Bound states of a waveguide junction with four leads

· · A · · · · ·
· B C D · · · ·
← E · F G · · ↑
· · · H I J K L
· M N O P · · ↓
· Q R · · · · ·
← S · · · · · ·

The lettered columns are 3, 3, 3, 1, 3, 3 and 3 wide, and the rows, from the top, 3, 3, 2, 1, 3, 3 and 2 high. Each arrow continues its row or column to infinity. With hard walls, bound the eigenvalues λₙ of −∇² below the continuum.

Bounds are rounded outwards (lower ones down, upper ones up). Gaps and binding energies come from the printed numbers.

The leads are 2 and 3 wide, so the continuum's edge is π²/9 = 1.096623. Cutting off the leads and separating these pieces, with Neumann conditions on all sides that aren't entirely wall, can only lower any level that lies below the edge:

piece | size | hard on | levels/π²
A | 3×3 | left, right, top | too high: (1/3)² + (1/6)² = 5/36
BCD | 9×3 | left, right | (1/9)² + 0 = 1/81; (2/9)² + 0 = 4/81; too high: (1/3)² + 0 = 1/9
E | 3×2 | right, bottom | (1/6)² + (1/4)² = 13/144; too high: (1/2)² + (1/4)² = 5/16
FGHI | 4×3 | left | (1/8)² + 0 = 1/64; too high: (1/8)² + (1/3)² = 73/576
JK | 6×1 | bottom, top | too high: 0 + 1 = 1
L | 3×1 | right | (1/6)² + 0 = 1/36; too high: (1/2)² + 0 = 1/4
MQS | 3×8 | bottom, top | 0 + (1/8)² = 1/64; 0 + (1/4)² = 1/16; too high: (1/3)² + (1/8)² = 73/576
NR | 3×6 | bottom, top | 0 + (1/6)² = 1/36; too high: 0 + (1/3)² = 1/9
OP | 4×3 | right, bottom | (1/8)² + (1/6)² = 25/576; too high: (3/8)² + (1/6)² = 97/576

With nine values below 1/9, at most nine levels lie there. Hard walls around FGHIOP (4×6, with 13/144) and MNQR (6×6, with 1/18) prove at least two.

Cut each lead off. A hard wall at the cut raises the levels. A Robin wall with the coefficient κ = √(t − ε), where t is that lead's threshold, can only lower any level that lies below the energy ε. With ε at the edge, finite elements (Lehmann–Goerisch from below, Ritz from above) bracket the count:

lead kept, in widths | Robin levels ≥ | hard levels ≤ | count | time
0 | 0.4964, 0.7239, 0.8418, 0.9480, 1.048, 1.141 | 0.4976, 0.7243, 0.8450, 1.059, 1.163 | 4 to 5 | 0.6 s
1/2 | 0.4966, 0.7239, 0.8423, 1.049, 1.065, 1.143 | 0.4968, 0.7241, 0.8427, 1.051, 1.147 | 4 to 5 | 0.8 s
3/2 | 0.4966, 0.7239, 0.8423, 1.049, 1.083, 1.144 | 0.4967, 0.7241, 0.8425, 1.050, 1.145 | 4 to 5 | 0.8 s

Putting ε at each level gives the lower bounds below, and trial tails that decay at the rate κ give the upper ones. Binding is the edge minus the upper bound.

n | widest lead's κ | lower | upper | binding/edge | gap/binding
1 | 0.7744 | 0.496658 | 0.496662 | 54.7% | 0.00067%
2 | 0.6103 | 0.723999 | 0.724024 | 34.0% | 0.0067%
3 | 0.504 | 0.842438 | 0.842463 | 23.2% | 0.0098%
4 | 0.2165 | 1.04966 | 1.04969 | 4.28% | 0.064%
5 | 0.05927 | 1.093100 | 1.093108 | 0.32% | 0.23%

So exactly five levels lie below the edge, and the hard walls miss one. The maps give the trial probabilities in percent (uncertified), with the sign of ψ, or ± where both signs matter.

n = 1, with under 1% in the leads:
 · <1  ·  ·  ·  ·  ·
<1 <1 <1  ·  ·  ·  ·
<1  · <1 <1  ·  ·  ·
 ·  · <1 <1 <1 <1 <1
20 27  2 <1  ·  ·  ·
26 24  ·  ·  ·  ·  ·
 1  ·  ·  ·  ·  ·  ·

n = 2, with under 1% in the leads:
  ·  <1   ·   ·   ·   ·   ·
 <1  +3  +7   ·   ·   ·   ·
 <1   · +22  +2   ·   ·   ·
  ·   · +19  +2  <1  <1  <1
 −1  +3 +35  +3   ·   ·   ·
 −2  −1   ·   ·   ·   ·   ·
 <1   ·   ·   ·   ·   ·   ·

n = 3, with under 1% in the leads:
  ·  +9   ·   ·   ·   ·   ·
+16 +51 +11   ·   ·   ·   ·
 +2   ·  ±1  <1   ·   ·   ·
  ·   ·  −2  <1  <1  <1  <1
 <1  −1  −6  <1   ·   ·   ·
 +1  <1   ·   ·   ·   ·   ·
 <1   ·   ·   ·   ·   ·   ·

n = 4, with under 1% in the leads:
  ·  <1   ·   ·   ·   ·   ·
 +7  ±3 −10   ·   ·   ·   ·
 +2   · −12  −1   ·   ·   ·
  ·   ·  −1  <1  <1  <1  <1
 ±2 +24  +7  <1   ·   ·   ·
−23  ±3   ·   ·   ·   ·   ·
 −5   ·   ·   ·   ·   ·   ·

n = 5, with 94% in the leads:
 · <1  ·  ·  ·  ·  ·
<1 <1 <1  ·  ·  ·  ·
<1  · <1 <1  ·  ·  ·
 ·  · <1 <1 <1 <1 +6
<1 <1 <1 <1  ·  ·  ·
<1 <1  ·  ·  ·  ·  ·
<1  ·  ·  ·  ·  ·  ·